Weighted clusters for the spin-1/2 Heisenberg model in a field on a 1/9-depleted square lattice, J = (1, 0.2, 0.5), h = 2

Spins 1/2 sit on an infinite square lattice with 1/9 of its sites removed. Its 2D cell has eight sites (A1 to A4, B1 to B4), and B1(1,0) is B1 shifted by (1,0) cells. Each cell's 14 bonds form three symmetry classes:
class 1, J₁ = 1: A1–B1(1,0), A1–B2, A2–B2(0,1), A2–B3(1,0), A3–B1, A3–B4, A4–B3, A4–B4(0,1) (making octagons)
class 2, J₂ = 0.2: B1–B3, B2–B4 (making dimers)
class 3, J₃ = 0.5: A1–A2, A1–A3, A2–A4, A3–A4 (making squares)
H = Σ J Sᵢ·Sⱼ − h Σ Sᶻᵢ counts each bond once, with h = 2 and ħ = 1. Bound the ground-state energy per site, e.

Bounds are rounded outwards (lower ones down, upper ones up), and the levels in the term-by-term sum down; a tiny safety margin can shift even round values. Unless stated otherwise, gaps and percentages come from the printed numbers.

Let c₁, c₂, c₃ be the means of ⟨S·S⟩ over each class and m(A), m(B) those of ⟨Sᶻ⟩ over each letter's sites. Then e = c₁ + 0.05 c₂ + 0.25 c₃ − m(A) − m(B). Let each bond take the field (2/3)|J| from an A site and (10/11)|J| from a B site. One bond splits by its total Sᶻ, with levels −0.25 ± √(0.5² + (4/33)²), −71/132, 137/132 in class 1; −0.15, 0.05, −29/220, 51/220 in class 2; −0.375, 0.125, −5/24, 11/24 in class 3. Term by term, e ≥ −0.7645 − (1/4) × 0.15 − (1/2) × 0.375 = −0.9895.

Any state bounds e from above. These repeat a unit along the given cell vectors, perhaps with commuting or disjoint gates on top, so that interval arithmetic can evaluate them on the infinite lattice.
optimized unit | repeated by | e ≤
16 unentangled spins | (1,1) (1,−1) | −0.7162
16 spins with 28 commuting gates exp(−iθSᶻSᶻ), one a bond, in local axes | (1,1) (1,−1) | −0.7404
one 16-site cluster | (1,1) (1,−1) | −0.7434
one 16-site cluster joined by two 4-site and three 2-site gates | (1,1) (1,−1) | −0.7489

For Anderson's cluster bound, spread one cell's total couplings, 8 for c₁, 0.4 for c₂, 2 for c₃, −8 for m(A) and −8 for m(B), over the matching terms in a cluster, to make an operator W. Averaged over its symmetry copies, ⟨W⟩ = 8e in the ground state, so e ≥ λ/8 for its lowest eigenvalue λ. The weights can be tuned, and other terms added with weights that cancel over equivalent places, since neither changes that average. These are six of 50 clusters tried with tuned weights, each the best trade-off of bound and simplicity in its size range, except V, picked as a weaker contrast:
I, a class-1 bond with four of its five neighbours: A1, B1(1,0), A2, B3(1,0), A3, A3(1,0)
II, a class-1 bond with its five neighbours and one further site: A1, B1(1,0), A2, B3(1,0), B2, A3, A3(1,0), A2(0,−1)
III, A1 with its four neighbours and five further sites: A1, A2, A3, A4, B2, B1(1,0), B4, B3(1,0), A2(0,−1), A3(1,0)
IV, A1 with its four neighbours and seven further sites: A1, A2, A3, A4, B2, B1(1,0), B4, B3(1,0), A2(0,−1), A3(1,0), A4(1,0), A4(0,−1)
V, a class-3 square with its eight neighbours: A1, A2, A4, A3, B1, B2, B3, B4, B1(1,0), B2(0,1), B3(1,0), B4(0,1)
VI, A1 with its four neighbours and nine further sites: A1, A2, A3, A4, B2, B1(1,0), B4, B3(1,0), A2(0,−1), A3(1,0), B1, B2(0,1), A4(1,0), A4(0,−1)

The table has certified lower bounds on e, with the number of free weights in brackets. The gap is from a row's best bound to the best trial state's energy, relative to that energy's magnitude, 0.7489.
cluster | sites | bonds by class | equal weights | tuned weights | added pair terms | added three-site terms | gap | seconds
I | 6 | 3+1+2 | −0.8797 | −0.7920 (7) | −0.7908 (17) | −0.7907 (36) | 5.6% | 0.4
II | 8 | 5+1+2 | −0.8940 | −0.7752 (11) | −0.7720 (37) | −0.7719 (122) | 3.1% | 2
III | 10 | 6+2+4 | −0.8354 | −0.7709 (7) | −0.7678 (23) | −0.7672 (72) | 2.4% | 2
IV | 12 | 8+2+6 | −0.8127 | −0.7686 (10) | −0.7642 (40) | −0.7635 (169) | 1.9% | 20
V | 12 | 8+4+4 | −0.7781 | none free | none free | none free | 3.9% | 0.5
VI | 14 | 10+2+6 | −0.8434 | −0.7654 (12) | −0.7617 (60) | not run | 1.7% | 50
On VI, tuned weights close 83% of the gap from −0.8434 and added pair terms 3.9%. The 10 sites of III beat the 12 of V by 0.0109.

Number the sites of IV from 1 to 12. Each row's terms share its weight evenly.
for | terms | equal weight | mean in a ground state of that W | tuned weight
c₁ | 1–5, 1–6 | 2 | −0.382 | 4.18
c₁ | 2–8, 3–7 | 2 | −0.272 | 1.02
c₁ | 5–9, 6–10 | 2 | 0.007 | 2.4
c₁ | 7–12, 8–11 | 2 | −0.348 | 0.4
c₂ | 5–7, 6–8 | 0.4 | 0.005 | 0.4
c₃ | 1–2, 1–3 | 2/3 | −0.241 | 1.65
c₃ | 2–4, 3–4 | 2/3 | 0.031 | 0.26
c₃ | 9–12, 10–11 | 2/3 | −0.193 | 0.09
m(A) | 1 | −1 | −0.149 | −4.04
m(A) | 2, 3 | −2 | 0.216 | −1.74
m(A) | 4 | −1 | 0.475 | −0.15
m(A) | 9, 10 | −2 | 0.352 | −1.71
m(A) | 11, 12 | −2 | 0.146 | −0.36
m(B) | 5, 6 | −4 | 0.376 | −6.4
m(B) | 7, 8 | −4 | 0.247 | −1.6
Equal weights let m(A) be −0.149 on site 1 but 0.475 on the equivalent site 4. Tuning gives these two terms the weights −4.0 and −0.15, and both means become 0.214 in a mixture of the tuned W's lowest states. For total Sᶻ = 2, 3, 4, 5, 6, W's lowest levels are −6.0870, −6.1488, −6.1502, −6.0635, −5.4000, and no other sector goes below the least of them. With these rounded weights, interval Cholesky factorization proves W ≥ −6.1502, so e ≥ −0.7688. The table's −0.7686 comes from a separate certificate, with the weights tuned to seven decimals.

That optimum still tells apart operators that the lattice makes equivalent. Added terms equalize the sets (a), (b) and (c) in turn, each the best of up to four tried, using five of the 30 further free weights.
set | added terms | mean just before its turn | weight
(a) | SˣSˣ + SʸSʸ on 1–7, 1–8 | 0.129 | −1.01
(a) | SˣSˣ + SʸSʸ on 2–6, 3–5 | 0.154 | 0.67
(a) | SˣSˣ + SʸSʸ on 5–12, 6–11 | 0.136 | −0.21
(a) | SˣSˣ + SʸSʸ on 7–9, 8–10 | 0.160 | 0.55
(b) | SˣSˣ + SʸSʸ on 1–9, 1–10 | 0.193 | −0.45
(b) | SˣSˣ + SʸSʸ on 2–11, 3–12 | 0.213 | 0.45
(c) | SˣSˣ + SʸSʸ on 1–4 | 0.160 | −0.18
(c) | SˣSˣ + SʸSʸ on 2–3 | 0.196 | 0.18
The 15 earlier weights are now 4.26, 0.92, 1.84, 0.98, 0.4, 1.77, 0.11, 0.12, −4.5, −1.35, −0.1, −1.32, −0.73, −5.69, −2.31. With this rounding, W ≥ −6.1267, so e ≥ −0.7659, a gain of 0.0029. With unrounded weights, the three steps bring 65%, 21% and 14% of the gain. The table's −0.7642 comes from a separate certificate, with all 40 free weights tuned to seven decimals.

The best lower bound is the table's entry for VI with added pair terms, whose certificate isn't printed. So −0.7617 ≤ e ≤ −0.7489, which is 0.0327 to 0.0455 below the unentangled state's −0.7162. Diagonalizing 16 sites with periods (1,1) (1,−1) gives an uncertified −0.7588.
uncertified mean | optimum of cluster VI | best trial state | difference × coefficient in e
c₁ | −0.1361 | −0.1066 | 0.0295
c₂ | 0.0152 | 0.0360 | 0.0010
c₃ | −0.1887 | −0.1513 | 0.0094
m(A) | 0.2270 | 0.2437 | −0.0167
m(B) | 0.3520 | 0.3626 | −0.0106
The last column adds up to 0.0126, which differs from cluster VI's gap of 0.0128 owing to rounding.

Retuning cluster IV, without added terms, at other values of h gives these bounds, beside some of its uncertified means:
h | e ≥ | m(A) | m(B)
0.5 | −0.5314 | 0.02 | 0.08
1 | −0.5732 | 0.07 | 0.17
1.5 | −0.6501 | 0.12 | 0.25
2.5 | −0.9383 | 0.40 | 0.45
3 | −1.1751 | 0.50 | 0.50
4 | −1.6751 | 0.50 | 0.50
Used as a trial state at another h, the original ground state has energy e + (−0.5 m(A) − 0.5 m(B))(h − 2), which can't be below that row's bound. Since e ≤ −0.7489, h = 2.5 gives 0.5 m(A) + 0.5 m(B) ≤ (−0.9383 + 0.7489)/(−0.5) ≤ 0.379 and h = 1.5 gives 0.5 m(A) + 0.5 m(B) ≥ (−0.6501 + 0.7489)/0.5 ≥ 0.197.